Effective mass along ∇x from the ground state's density, in a simple cubic lattice with space group Pn3̄m

In the infinite continuum, H = −∇² + (∇²√ρ)/√ρ has ground state √ρ, where

ρ = 1 − 0.1 C₁ − 0.8 C₂
C₁ = cos(x + y) − cos(x − y) + cyclic
C₂ = cos x cos y cos z

For small k along ∇x the lowest band is φ|k|². Bound φ = m/m*, which is also a mean-field condensate's superfluid fraction at this density. “+ cyclic” adds the two images, under x → y → z → x, of all the terms before it in its sum.

Bounds are rounded outwards (lower ones down, upper ones up). Percentages come from the printed numbers.

For periodic u, the state √ρ exp(iκ(x + u)) has energy κ²J, where J = ⟨ρ|∇(x + u)|²⟩ is a mean over the cell. The best u is exact to order κ², so φ = min J. Subdividing the cell proves 0.19 ≤ ρ ≤ 1.81, so φ ≥ 0.19. By Cauchy–Schwarz, any conserved current also gives a lower bound. A uniform one gives φ ≥ 1/⟨1/ρ⟩ ≥ 0.87, and straight streamlines (Leggett) the mean of each line's harmonic mean, φ ≥ 0.88. At fixed x, ρ averages to 1, so no u(x) improves on φ ≤ 1.

Any u has a residual r = ∇·ρ∇(x + u), and correcting it would lower J by exactly ⟨r (−∇·ρ∇)⁻¹ r⟩. Replacing ρ there by its extremes puts the minimum between J − R/0.19 and J − R/1.81, where R = ⟨r (−∇²)⁻¹ r⟩. These ten waves are needed, with −∇²f = tf:

wave | t | mean square
f₁ = cos x sin y + cos x sin z | 2 | 1/2
f₂ = sin x cos y cos z | 3 | 1/8
f₃ = sin 2x | 4 | 1/2
f₄ = sin 2y cos z + cos y sin 2z | 5 | 1/2
f₅ = sin 2x sin y sin z | 6 | 1/8
f₆ = cos x cos 2y sin z + cos x sin y cos 2z | 6 | 1/4
f₇ = sin 2x cos 2y + sin 2x cos 2z | 8 | 1/2
f₈ = cos 2x sin 2y cos z + cos 2x cos y sin 2z | 9 | 1/4
f₉ = sin x sin 2y sin 2z | 9 | 1/8
f₁₀ = sin 2x cos 2y cos 2z | 12 | 1/8

∇x·∇C₁ = −2 f₁ and ∇x·∇C₂ = −f₂. So u = 0 has r = 0.2 f₁ + 0.8 f₂ and R = 0.2²×(1/2)/2 + 0.8²×(1/8)/3 ≈ 0.03667, giving 0.807 ≤ φ ≤ 0.980, which gains nothing from below. Next vary u in f₁ and f₂.

−∇·(C₁∇f₁) = −f₁ − 2 f₃ − 6 f₅ + 3 f₆ + 2 f₇
−∇·(C₂∇f₁) = (1/2) f₄ + f₈
−∇·(C₁∇f₂) = −(3/2) f₄ + (5/2) f₈ − (5/2) f₉
−∇·(C₂∇f₂) = (1/4) f₃ + (1/2) f₇ + (3/4) f₁₀

With coefficients c₁ and c₂, J = 1 − 0.2 c₁ − 0.2 c₂ + 1.05 c₁² + 0.375 c₂². Near its minimum, u = 0.1 f₁ + 0.27 f₂ has J ≈ 0.9638 and
r = −0.01 f₁ − 0.01 f₂ + 0.034 f₃ − 0.0005 f₄ − 0.06 f₅ + 0.03 f₆ + 0.128 f₇ + 0.1475 f₈ − 0.0675 f₉ + 0.162 f₁₀.
Then R ≈ 0.002251 (its largest parts being 45% from f₇, 27% from f₈ and 12% from f₁₀), so 0.951 ≤ φ ≤ 0.963. The best u has the symmetry of ∇x·∇ρ, and all such waves up to a cutoff give:

symmetrized waves in u | J ≤ | φ ≥ | φ ≤ | width/(1 − φ) | time
2 with t ≤ 3 | 0.964 | 0.952 | 0.963 | 28% | 7 ms
6 with t ≤ 6 | 0.9636 | 0.9535 | 0.9625 | 23% | 0.9 ms
14 with t ≤ 12 | 0.96150 | 0.96062 | 0.96141 | 2.0% | 2 ms
32 with t ≤ 21 | 0.96135 | 0.96106 | 0.96132 | 0.67% | 11 ms
73 with t ≤ 38 | 0.961278 | 0.961255 | 0.961276 | 0.054% | 2 ms
161 with t ≤ 67 | 0.9612721 | 0.9612704 | 0.9612719 | 0.0039% | 17 ms
358 with t ≤ 116 | 0.96127157 | 0.96127151 | 0.96127157 | 0.00015% | 36 ms

So 1.04028875 ≤ m*/m ≤ 1.04028882. Second order in ρ − 1 gives 1 − 0.03667, which is provably too high, by about 5.3% of 1 − φ.

Changing the modulation gives:

ρ | second order | certified φ
1 − 0.05 C₁ − 0.4 C₂ | 0.9908 | [0.9907, 0.9908]
1 + 0.05 C₁ + 0.4 C₂ | 0.9908 | [0.9906, 0.9907]
1 − 0.8 C₂ | 0.9733 | [0.9716, 0.9717]
1 − 0.1 C₁ | 0.9900 | [0.9903, 0.9904]